Which occupied and virtual blocks of T1 and T2 matter: 6 electrons in 6 orbitals of the molecule N=C=C=C=N with its N5–H7 bond stretched to 1.15 Å

The molecule C₃H₂N₂ (SMILES N=C=C=C=N, with its heavy atoms numbered from the left), with its N5–H7 bond stretched from 1.00 to 1.15 Å. Bond lengths in Å: C3–C4 1.27; C4–N5 1.21. We keep 6 electrons in 6 localized RHF/6-31G orbitals, and freeze the other 28. Filled in the mean field: 1 = π(C4–N5), 2 = π(C3–C4), 3 = σ(N5–H7). Empty: 4 = σ*(N5–H7), 5 = π*(C4–N5), 6 = π*(C3–C4–N5).

H = Σ h_pq E_pq + ½ Σ (pq|rs)(E_pq E_rs − δ_qr E_ps), where E_pq = a_p†a_q + b_p†b_q, and a and b annihilate up and down electrons. Our bounds are for this finite model, defined by these rounded integrals, with h_pq = h_qp, (pq|rs) = (qp|rs) = (rs|pq) and all others zero. Repulsion integrals under 8 were replaced by their mean field. All energies are in millihartree.
h11 = −2452, h22 = −1881, h33 = −2731, h44 = −1865, h55 = −1973, h66 = −1812, h12 = 1, h15 = 155, h23 = 62, h24 = 15, h26 = 209, h34 = −318, h36 = 76, h45 = 1
(11|11) = 522, (11|22) = 275, (11|33) = 461, (11|44) = 414, (11|55) = 474, (11|66) = 394, (22|22) = 451, (22|33) = 217, (22|44) = 195, (22|55) = 354, (22|66) = 417, (33|33) = 660, (33|44) = 618, (33|55) = 390, (33|66) = 328, (44|44) = 646, (44|55) = 348, (44|66) = 289, (55|55) = 516, (55|66) = 457, (66|66) = 500
(13|13) = 27, (14|14) = 15, (15|15) = 131, (16|16) = 10, (23|23) = 8, (25|25) = 8, (26|26) = 101, (34|34) = 164, (35|35) = 17, (36|36) = 30, (45|45) = 12, (46|46) = 13, (56|56) = 18
(11|15) = −72, (11|23) = −13, (11|26) = −71, (11|34) = 113, (11|36) = −25, (11|46) = −32, (22|15) = 66, (22|23) = −13, (22|24) = 24, (22|26) = 39, (22|34) = 29, (22|36) = 34, (22|46) = 12, (33|15) = −116, (33|23) = 16, (33|24) = −26, (33|26) = −59, (33|34) = 53, (33|36) = −77, (33|46) = −41, (44|15) = −113, (44|23) = 22, (44|24) = −33, (44|26) = −46, (44|34) = −10, (44|36) = −72, (44|46) = −32, (55|15) = 17, (55|23) = −22, (55|26) = −67, (55|34) = 92, (55|46) = −19, (66|15) = 47, (66|23) = −27, (66|24) = 11, (66|26) = −48, (66|34) = 70, (66|36) = 28
(13|14) = 17, (13|35) = −19, (13|45) = −15, (14|35) = −13, (14|45) = −13, (15|23) = −14, (15|24) = 8, (15|26) = −12, (15|34) = −47, (15|36) = 45, (15|46) = 20, (23|26) = 16, (23|34) = −12, (23|36) = −10, (24|26) = 13, (24|34) = 13, (26|34) = −13, (26|46) = 11, (34|36) = −17, (34|46) = −30, (35|45) = 13, (36|46) = 14

We want the energy E of the lowest singlet to within 3, using only some blocks of the three-index conditions. A block takes each factor from one class of the mean field's orbitals: occupied (o), {1,2,3}; virtual (v), {4,5,6}. The variational 2-RDM (two-electron reduced density matrix) lower bound, or bootstrap, is a semidefinite program. Its unknowns are the one- and two-body moments (expectation values), and it minimizes ⟨H⟩ under conditions that the true state meets. The moments that it finds, the minimizer, need not be those of any state. They can be taken real, and averaged over spin rotations. We start with the sum rules ⟨N⟩ = 6, ⟨E_pq N⟩ = 6⟨E_pq⟩ and ⟨S²⟩ = 0, and with ⟨O†O⟩ ≥ 0 for every O that removes two electrons (the P condition), adds two (Q) or moves one (G). At each step we try further conditions, shortlist them, and from that list keep the cheapest that meets the target, or else the cheapest that gains at least nine tenths as much as the best. A new block can be a matrix of its own, or share one with other blocks, which adds the entries between them. If it joins the last matrix that we kept, we count only the rise in cost.

For orbital 1, say, α1 = a1†a1, β1 = b1†b1, α1′ = 1 − α1, n1 = E11, m1 = 2 − n1, S1 is its spin, and z1 and d1 project on zero and double occupation. A configuration lists the number of electrons in each orbital. The upper bound comes from a truncated configuration-interaction (CI) trial state, here CISD (up to two electrons moved from 222000), at −8806.79. Its main configurations, with their weights rounded down, are 222000 95.8%, 022020 1.4%, 220200 1.0%, 202002 0.91%, 121110 0.23%, 121011 0.21%. We build several such states with the help of full CI, which is affordable here, and pick one with a small error. Full CI also guides the search, by showing how much is left to gain. Numbers are computed in floating point unless they are called proved. Proved bounds are rounded outwards. Unproved energies and gains can be off by 1 in their last digit, as we round them so that they add up. Working uses the printed numbers, an expectation value given without working uses the unrounded moments, and a 0 may be a small number rounded.

Step 1. P, Q and G give −8817.15, which leaves a gap of 10.36. We show a few of the moments, rounded, in units of 10⁻⁴. We mostly pick ones that differ a lot from the trial state's, or that a test below depends on.
moment | meaning | trial state | minimizer
m1m2 | holes in π(C4–N5) times holes in π(C3–C4) | 4 | 441
m1n4 | holes in π(C4–N5) times electrons in σ*(N5–H7) | 27 | 337
m2n5 | holes in π(C3–C4) times electrons in π*(C4–N5) | 5 | 426
m2n6 | holes in π(C3–C4) times electrons in π*(C3–C4–N5) | 390 | 573
m3n4 | holes in σ(N5–H7) times electrons in σ*(N5–H7) | 464 | 602
E43² | a pair from σ(N5–H7) to σ*(N5–H7) | −2030 | −2308
E51E63 | electrons from π(C4–N5) to π*(C4–N5) and from σ(N5–H7) to π*(C3–C4–N5) | −903 | −1925
Against the trial state, the minimizer changes the terms of H that move no electrons by +12.5. Among the others, it saves most on moving two electrons from π(C4–N5) and σ(N5–H7) to π*(C4–N5) and π*(C3–C4–N5) (−9.2), then a pair from σ(N5–H7) to σ*(N5–H7) (−4.6), then a pair from π(C3–C4) to π*(C3–C4–N5) (−4.0).
With K = n4 + n5 + n6 electrons excited, ⟨K(K − 1)⟩/⟨K⟩ would be 1 for double excitations alone. It is 0.99 in the trial state and 2.77 in the minimizer, whose excitations come in larger bunches.

To find the numbered tests, we scan thousands of simple three-index inequalities at the minimizer, and pick a few that it breaks, favouring short ones with a large estimated gain.

Erdahl's T2 condition is ⟨O†O + OO†⟩ ≥ 0 for any sum O of products of a creator followed by two annihilators. The three-body terms cancel.
(1) This tests the amplitude for moving two electrons from π(C4–N5) and σ(N5–H7) to π*(C4–N5) and π*(C3–C4–N5) with the T2 operators u = b1†a2a6 and v = b5†a2a3, writing (u,v) for ⟨u†v + vu†⟩.
(u,u) = ⟨β1′α2α6 + β1α2′α6′⟩ = ⟨½ m2 − ¼ m1m2 + ¼ m1n6 − ¼ m2n6 + ⅓ S1·S2 + ⅓ S1·S6 + ⅓ S2·S6⟩ = ½(305) − ¼(441) + ¼(313) − ¼(573) + ⅓(−18) + ⅓(6) + ⅓(−7) ≈ −29.1, which is already impossible
(v,v) = ⟨α2α3β5′ + α2′α3′β5⟩ = ⟨1 − ½ m2 − ½ m3 − ½ n5 + ¼ m2m3 + ¼ m2n5 + ¼ m3n5 + ⅓ S2·S3 + ⅓ S2·S5 + ⅓ S3·S5⟩ = 10000 − ½(305) − ½(318) − ½(466) + ¼(389) + ¼(426) + ¼(217) + ⅓(6) + ⅓(16) + ⅓(13) ≈ 9725
(u,v) = ⟨−a6†b5†b1a3⟩ = ⟨−⅓ E51E63 − ⅙ E61E53⟩ = −⅓(−1925) − ⅙(922) = 488
For O = 19u − v, (O,O) = 361(−29.1) + 9725 − 38(488) ≈ −19324, which is impossible. The trial state gives 5738.

T1 is like T2, but for products of three annihilators.
(2) This tests the amplitude for moving two electrons from σ(N5–H7) and σ*(N5–H7) to π(C4–N5) and π*(C4–N5) with the T1 operators u = a1a3b4 and v = a1b1a5.
(u,u) = ⟨α1α3β4 + α1′α3′β4′⟩ = ⟨½ n4 + ¼ m1m3 − ¼ m1n4 − ¼ m3n4 + ⅓ S1·S3 − ⅓ S1·S4 − ⅓ S3·S4⟩ = ½(323) + ¼(211) − ¼(337) − ¼(602) + ⅓(−17) − ⅓(24) − ⅓(−9) ≈ −31, which is already impossible
(v,v) = ⟨α1β1α5 + α1′β1′α5′⟩ = ⟨½ n5 + z1 − ½ m1n5⟩ = ½(466) + 175 − ½(818) = −1, which is already impossible
(u,v) = ⟨−a5†b1†b4a3⟩ = ⟨−⅙ E13E54 − ⅓ E53E14⟩ = −⅙(38) − ⅓(32) = −17
For O = 2u + v, (O,O) = 4(−31) + (−1) + 4(−17) = −193, which is impossible. The trial state gives 61.

A condition's cost is its number of Lagrange multipliers: one for an equation or inequality, and r(r + 1)/2 for each spin block with r rows, which makes 2034 for P, Q and G. Its least eigenvalue is that of its matrix at the current minimizer, in the moments' units, with a row for each distinct product of operators. Its gain is the rise in the bound when we add it and solve again.
condition | cost | least eigenvalue | gain
T1 on ooo | 37 | 9650 | 0.00
T1 on oov | 423 | −61 | 3.15
T1 on ovv | 423 | −46 | 2.82
T1 on vvv | 37 | 9674 | 0.00
T2 on o†oo | 423 | −21 | 0.12
T2 on o†ov | 1863 | −64 | 3.13
T2 on o†vv | 423 | 9635 | 0.00
T2 on v†oo | 423 | 9639 | 0.00
T2 on v†ov | 1863 | −72 | 2.96
T2 on v†vv | 423 | −25 | 0.11
We keep T1 on oov, and the gap falls to 7.21.

Step 2.
moment | meaning | trial state | minimizer
m1n4 | holes in π(C4–N5) times electrons in σ*(N5–H7) | 27 | 242
m2m3 | holes in π(C3–C4) times holes in σ(N5–H7) | 6 | 438
m2n4 | holes in π(C3–C4) times electrons in σ*(N5–H7) | 28 | 483
m3n4 | holes in σ(N5–H7) times electrons in σ*(N5–H7) | 464 | 571
E51E63 | electrons from π(C4–N5) to π*(C4–N5) and from σ(N5–H7) to π*(C3–C4–N5) | −903 | −1613
⟨K(K − 1)⟩/⟨K⟩ is 2.49, against 0.99 in the trial state.

(3) This tests the amplitude for moving two electrons from π(C4–N5) and σ(N5–H7) to π*(C4–N5) and π*(C3–C4–N5) with the T1 operators u = a1a3a4 and v = a4a5a6.
(u,u) = ⟨α1α3α4 + α1′α3′α4′⟩ = ⟨½ n4 + ¼ m1m3 − ¼ m1n4 − ¼ m3n4 + ⅓ S1·S3 + ⅓ S1·S4 + ⅓ S3·S4⟩ = ½(336) + ¼(175) − ¼(242) − ¼(571) + ⅓(−12) + ⅓(0) + ⅓(−11) ≈ 0.8
(v,v) = ⟨α4α5α6 + α4′α5′α6′⟩ = ⟨1 − ½ n4 − ½ n5 − ½ n6 + ¼ n4n5 + ¼ n4n6 + ¼ n5n6 + ⅓ S4·S5 + ⅓ S4·S6 + ⅓ S5·S6⟩ = 10000 − ½(336) − ½(422) − ½(304) + ¼(231) + ¼(444) + ¼(206) + ⅓(−14) + ⅓(−2) + ⅓(5) ≈ 9686
(u,v) = ⟨a5†a6†a3a1⟩ = ⟨⅙ E51E63 − ⅙ E61E53⟩ = ⅙(−1613) − ⅙(1008) ≈ −437
For O = 20u + v, (O,O) = 400(0.8) + 9686 + 40(−437) = −7474, which is impossible. The trial state gives 5226.

(4) This tests the amplitude for moving a pair from σ(N5–H7) to σ*(N5–H7) with the T2 operators u = b3†a2a4, v = b2†a3a4 and w = b4†a2a3.
(u,u) = ⟨α2β3′α4 + α2′β3α4′⟩ = ⟨½ m2 − ¼ m2m3 − ¼ m2n4 + ¼ m3n4 + ⅓ S2·S3 + ⅓ S2·S4 + ⅓ S3·S4⟩ = 67
(v,v) = ⟨β2′α3α4 + β2α3′α4′⟩ = ⟨½ m3 − ¼ m2m3 + ¼ m2n4 − ¼ m3n4 + ⅓ S2·S3 + ⅓ S2·S4 + ⅓ S3·S4⟩ = 13
(w,w) = ⟨α2α3β4′ + α2′α3′β4⟩ = ⟨1 − ½ m2 − ½ m3 − ½ n4 + ¼ m2m3 + ¼ m2n4 + ¼ m3n4 + ⅓ S2·S3 + ⅓ S2·S4 + ⅓ S3·S4⟩ = 9887
(u,v) = ⟨−a3†b3†b2a2⟩ = ⟨−½ E32²⟩ = −9
(u,w) = ⟨−a4†b4†b3a3⟩ = ⟨−½ E43²⟩ = 1104
(v,w) = ⟨a4†b4†b2a2⟩ = ⟨½ E42²⟩ = 104
For O = 9u + 3v − w, (O,O) = 81(67) + 9(13) + 9887 + 54(−9) − 18(1104) − 6(104) = −5551, which is impossible. The trial state gives 8059.

From here on we list a block on its own only if its least eigenvalue is negative, and among the six lowest for single blocks. We try only a few shared matrices: up to five that add a block to the last matrix that we kept and, from step 3, up to two that pair new blocks of the other type, T1 or T2. Where there are more to choose from, we compare their least eigenvalues, and favour low ones. We solve with 12 conditions, and list 6.
condition | cost | least eigenvalue | gain
T1 on ovv | 423 | −5.2 | 0.11
T2 on o†ov | 1863 | −21 | 0.39
T2 on v†ov | 1863 | −17 | 0.42
T1 on oov and ooo in one matrix | 262 | −5.9 | 0.19
T1 on oov and ovv in one matrix | 1233 | −31 | 1.19
T1 on oov and vvv in one matrix | 262 | −98 | 1.94
The last addition has cut the gain of T1 on ovv from 2.82 to 0.11. We keep T1 on oov and vvv in one matrix, and the gap falls to 5.27.

Step 3. The unit is now 10⁻⁵.
moment | meaning | trial state | minimizer
d5 | π*(C4–N5) doubly occupied | 1418 | 1695
m1m2 | holes in π(C4–N5) times holes in π(C3–C4) | 40 | 2556
m2n5 | holes in π(C3–C4) times electrons in π*(C4–N5) | 51 | 2590
m3n4 | holes in σ(N5–H7) times electrons in σ*(N5–H7) | 4641 | 5632
E62² | a pair from π(C3–C4) to π*(C3–C4–N5) | −18731 | −22074
⟨K(K − 1)⟩/⟨K⟩ is 1.97, against 0.99 in the trial state.

(5) This tests the amplitude for moving two electrons from σ(N5–H7) and π*(C4–N5) to π(C4–N5) and π*(C3–C4–N5) with the T1 operators u = a3a4a5, v = a1a3a4 and w = a1a4a6.
(u,u) = ⟨α3α4α5 + α3′α4′α5′⟩ = ⟨½ m3 − ¼ m3n4 − ¼ m3n5 + ¼ n4n5 + ⅓ S3·S4 + ⅓ S3·S5 + ⅓ S4·S5⟩ = 122
(v,v) = ⟨α1α3α4 + α1′α3′α4′⟩ = ⟨½ n4 + ¼ m1m3 − ¼ m1n4 − ¼ m3n4 + ⅓ S1·S3 + ⅓ S1·S4 + ⅓ S3·S4⟩ = 108
(w,w) = ⟨α1α4α6 + α1′α4′α6′⟩ = ⟨½ m1 − ¼ m1n4 − ¼ m1n6 + ¼ n4n6 + ⅓ S1·S4 + ⅓ S1·S6 + ⅓ S4·S6⟩ = 1677
(u,v) = ⟨−a5†a1α3′ + a5†a1α4⟩ = ⟨−⅙ E51m3 + ⅙ E51n4 − ⅙ E53E31 − ⅙ E41E54⟩ = −25
(u,w) = ⟨a1†a6†a5a3⟩ = ⟨⅙ E13E65 − ⅙ E63E15⟩ = −437
(v,w) = ⟨a6†a3α1′ − a6†a3α4⟩ = ⟨⅙ E63m1 − ⅙ E63n4 + ⅙ E61E13 + ⅙ E43E64⟩ = −351
For O = 5u + 4v + 2w, (O,O) = 25(122) + 16(108) + 4(1677) + 40(−25) + 20(−437) + 16(−351) = −3870, which is impossible. The trial state gives 3241.

(6) This tests the amplitude for moving two electrons from π(C4–N5) and σ*(N5–H7) to σ(N5–H7) and π*(C4–N5) with the T2 operators u = b5†a4a5, v = b1†a1a4 and w = b1†a3a5.
(u,u) = ⟨α4α5β5′ + α4′α5′β5⟩ = ⟨½ n5 − d5 + ⅔ S4·S5⟩ = 203
(v,v) = ⟨α1β1′α4 + α1′β1α4′⟩ = ⟨½ m1 − z1 + ⅔ S1·S4⟩ = 419
(w,w) = ⟨β1′α3α5 + β1α3′α5′⟩ = ⟨½ m3 − ¼ m1m3 + ¼ m1n5 − ¼ m3n5 + ⅓ S1·S3 + ⅓ S1·S5 + ⅓ S3·S5⟩ = 2655
(u,v) = ⟨a1†b5†b1a5⟩ = ⟨−⅔ S1·S5⟩ = 298
(u,w) = ⟨−a3†b5†b1a4⟩ = ⟨−⅙ E31E54 − ⅓ E51E34⟩ = 263
(v,w) = ⟨a3†a5†a4a1⟩ = ⟨⅙ E31E54 − ⅙ E51E34⟩ = 685
For O = 8u − 7v + w, (O,O) = 64(203) + 49(419) + 2655 − 112(298) + 16(263) − 14(685) = −2580, which is impossible. The trial state gives 259.

We solve with 12 conditions, and list 7.
condition | cost | least eigenvalue | gain
T1 on ovv | 423 | −51 | 0.04
T2 on o†ov | 1863 | −40 | 0.02
T2 on v†ov | 1863 | −52 | 0.04
T1 on oov, vvv and ooo in one matrix | 327 | −86 | 0.32
T1 on oov, vvv and ovv in one matrix | 1458 | −319 | 1.50
T2 on o†vv and v†ov in one matrix | 3987 | −372 | 0.67
T2 on o†ov and v†oo in one matrix | 3987 | −323 | 0.38
We keep T1 on oov, vvv and ovv in one matrix, and the gap falls to 3.77.

Step 4. The unit is now 10⁻⁴.
moment | meaning | trial state | minimizer
m2m3 | holes in π(C3–C4) times holes in σ(N5–H7) | 6 | 186
m2n5 | holes in π(C3–C4) times electrons in π*(C4–N5) | 5 | 185
m3n6 | holes in σ(N5–H7) times electrons in π*(C3–C4–N5) | 28 | 190
E43² | a pair from σ(N5–H7) to σ*(N5–H7) | −2030 | −2167
E62² | a pair from π(C3–C4) to π*(C3–C4–N5) | −1873 | −2161
Against the trial state, the minimizer changes the terms of H that move no electrons by +8.3. Among the others, it saves most on moving a pair from π(C3–C4) to π*(C3–C4–N5) (−2.9), then a pair from σ(N5–H7) to σ*(N5–H7) (−2.2), then two electrons from π(C4–N5) and σ(N5–H7) to π*(C4–N5) and π*(C3–C4–N5) (−2.1).
⟨K(K − 1)⟩/⟨K⟩ is 1.73, against 0.99 in the trial state.

T2′ extends T2 by letting each of its two squares add its own single annihilators, on any of the same orbitals, to O.
(7) This tests the amplitude for moving a pair from π(C3–C4) to π*(C3–C4–N5) with the T2′ operators u = n6a2, v = m3a2 and w = E26a6.
(u,u) = ⟨n6 + 2 d6⟩ = 277 + 2(121) = 519
(v,v) = ⟨m3 + 2 z3⟩ = 299 + 2(122) = 543
(w,w) = ⟨1 − ½ m2 − n6 + d6 + ½ m2n6⟩ = 10000 − ½(291) − 277 + 121 + ½(512) = 9954.5
(u,v) = ⟨m3n6⟩ = 190
(u,w) = ⟨−E62²⟩ = 2161
(v,w) = 0
For O = 9u − 3v − 2w, (O,O) = 81(519) + 9(543) + 4(9954.5) − 54(190) − 36(2161) + 12(0) = −1312, which is impossible. The trial state gives 8396.

We solve with 10 conditions, and list 4.
condition | cost | least eigenvalue | gain
T2 on v†ov | 1863 | −1.9 | 0.01
T1 on oov, vvv, ovv and ooo in one matrix | 552 | −8.3 | 0.30
T2 on o†vv and v†ov in one matrix | 3987 | −26 | 0.37
T2 on o†ov and v†oo in one matrix | 3987 | −16 | 0.21
We keep T2 on o†vv and v†ov in one matrix, and the gap falls to 3.40.

Step 5.
moment | meaning | trial state | minimizer
m1m2 | holes in π(C4–N5) times holes in π(C3–C4) | 4 | 124
m2n4 | holes in π(C3–C4) times electrons in σ*(N5–H7) | 28 | 153
m2n5 | holes in π(C3–C4) times electrons in π*(C4–N5) | 5 | 127
E51² | a pair from π(C4–N5) to π*(C4–N5) | −2325 | −2486
E62² | a pair from π(C3–C4) to π*(C3–C4–N5) | −1873 | −2092
⟨K(K − 1)⟩/⟨K⟩ is 1.47, against 0.99 in the trial state.

We solve with 9 conditions, and list 4.
condition | cost | least eigenvalue | gain
T2 on o†vv, v†ov and o†oo in one matrix | 2934 | −16 | 0.49
T2 on o†vv, v†ov and o†ov in one matrix | 7209 | −4.7 | 0.21
T2 on o†vv, v†ov and v†oo in one matrix | 2934 | −3.6 | 0.08
T2 on o†vv, v†ov and v†vv in one matrix | 2934 | −3.0 | 0.10
We keep T2 on o†vv, v†ov and o†oo in one matrix, and the gap falls to 2.91.

These five additions cost 9064, and meet the target. Leaving out each matrix in turn would lose 0.75 and 0.86. For comparison, P, Q and G would leave 3.47 with all of T1 at a cost of 2695, or 2.03 with all of T2′ at a cost of 30201.

For the conditions that we kept, the Lagrange multipliers write H as a constant plus terms with nonnegative expectation values (a sum-of-squares certificate, too long to print). Rounding them and the trial state, checking in exact arithmetic and rounding the result outwards proves −8809.70 ≤ E ≤ −8806.78.
Evaluating the certificate in the trial state shows where the remaining gap is, rounded so as to add up: 0.27 in P, 0.23 in Q, 1.66 in G, 0.32 in T1 on oov, vvv and ovv in one matrix and 0.43 in T2 on o†vv, v†ov and o†oo in one matrix. Full CI gives −8808.70, so 1.91 of the gap is the trial state's own error.